Two strictly correlated electrons in a triple dot

In continuous three-dimensional space, the density ρ is a sum of normalized Gaussians ∝ exp(−a|r − R|²) with centres R on the z axis: weight 1 with a = 1 at z = 0, weight 0.25 with a = 0.5 at z = 3 and weight 0.75 with a = 0.5 at z = 4.5. At distance d the two electrons repel with 1/d. V is the least mean repulsion of any plan, a joint distribution of their positions with density ρ.

Bounds on V are rounded outwards (lower ones down, upper ones up). Percentages come from the printed numbers.

Let s be the distance from the z axis. Each electron has ⟨z⟩ = 2.062, a variance of 5.215 in z, and ⟨s²⟩ = 1.500. The mean d² is at most 4(5.215 + 1.500), which would need a fixed centre of mass. As 1/d is falling and convex in d², V ≥ 0.1929, which misses by 7.4% of V (in percentages, the best upper bound below stands for V). Independent electrons would repel by 0.456 (uncertified).

Putting them on opposite sides of the axis keeps ρ and maximizes d² = (z − z′)² + (s + s′)², which leaves a transport problem in the half-plane of (z, s). On a mesh, a plan that pairs cells gives an upper bound. A bilinear Kantorovich potential with u(r) + u(r′) ≤ 1/d everywhere gives V ≥ ∫ρu. Both allow for the curvature of 1/d, at most 2/d³, inside the cells, and for the density beyond the mesh.
cells | V ≥ | V ≤ | gap/V | time
18×6 | 0.1872 | 0.2105 | 11% | 0.3 s
30×10 | 0.2044 | 0.2090 | 2.2% | 0.5 s
48×16 | 0.20724 | 0.20849 | 0.60% | 3 s
72×24 | 0.20784 | 0.20833 | 0.24% | 25 s
108×36 | 0.208041 | 0.208247 | 0.099% | 240 s

Moving the dots, with their shapes fixed (72×24 cells):
centres | V ≥ | V ≤
0, 0.75, 1.125 | 0.3471 | 0.3484
0, 1.5, 2.25 | 0.2995 | 0.3006
0, 4.5, 6.75 | 0.1513 | 0.1516

The rest is uncertified, from the finest mesh. For an electron at a given z, the table has the density per unit length, the mean number to its left, its partner's mean position and distance, u on and off the axis, and half the Hartree potential on the axis, which an independent partner would give. Only the potentials' slopes are comparable.
z | per length | number to the left | partner's z | distance | u, s = 0 | u, s = 1 | ½v_H
−1 | 0.21 | 0.08 | 3.1 | 4.4 | 0.111 | 0.101 | 0.52
0 | 0.57 | 0.50 | 4.3 | 4.9 | 0.152 | 0.142 | 0.69
1 | 0.22 | 0.93 | 4.8 | 5.1 | 0.186 | 0.174 | 0.59
2 | 0.08 | 1.04 | −0.6 | 4.0 | 0.192 | 0.168 | 0.48
3 | 0.20 | 1.18 | −0.5 | 4.4 | 0.136 | 0.123 | 0.48
4 | 0.32 | 1.44 | −0.2 | 4.8 | 0.088 | 0.080 | 0.50
5 | 0.28 | 1.76 | 0.3 | 5.2 | 0.048 | 0.042 | 0.45
6 | 0.10 | 1.95 | 0.8 | 5.5 | 0.012 | 0.008 | 0.34

The plan has a correlation coefficient of −0.74 along the axis and −0.84 across it. Its mean d² is 23.63, against the limit of 26.9, and d has mean 4.842 and spread 0.43. With 1.0008 electrons below z = 1.5, both lie on one side of it with probability 0.01; the least possible is 0.0008, and independence gives 0.50.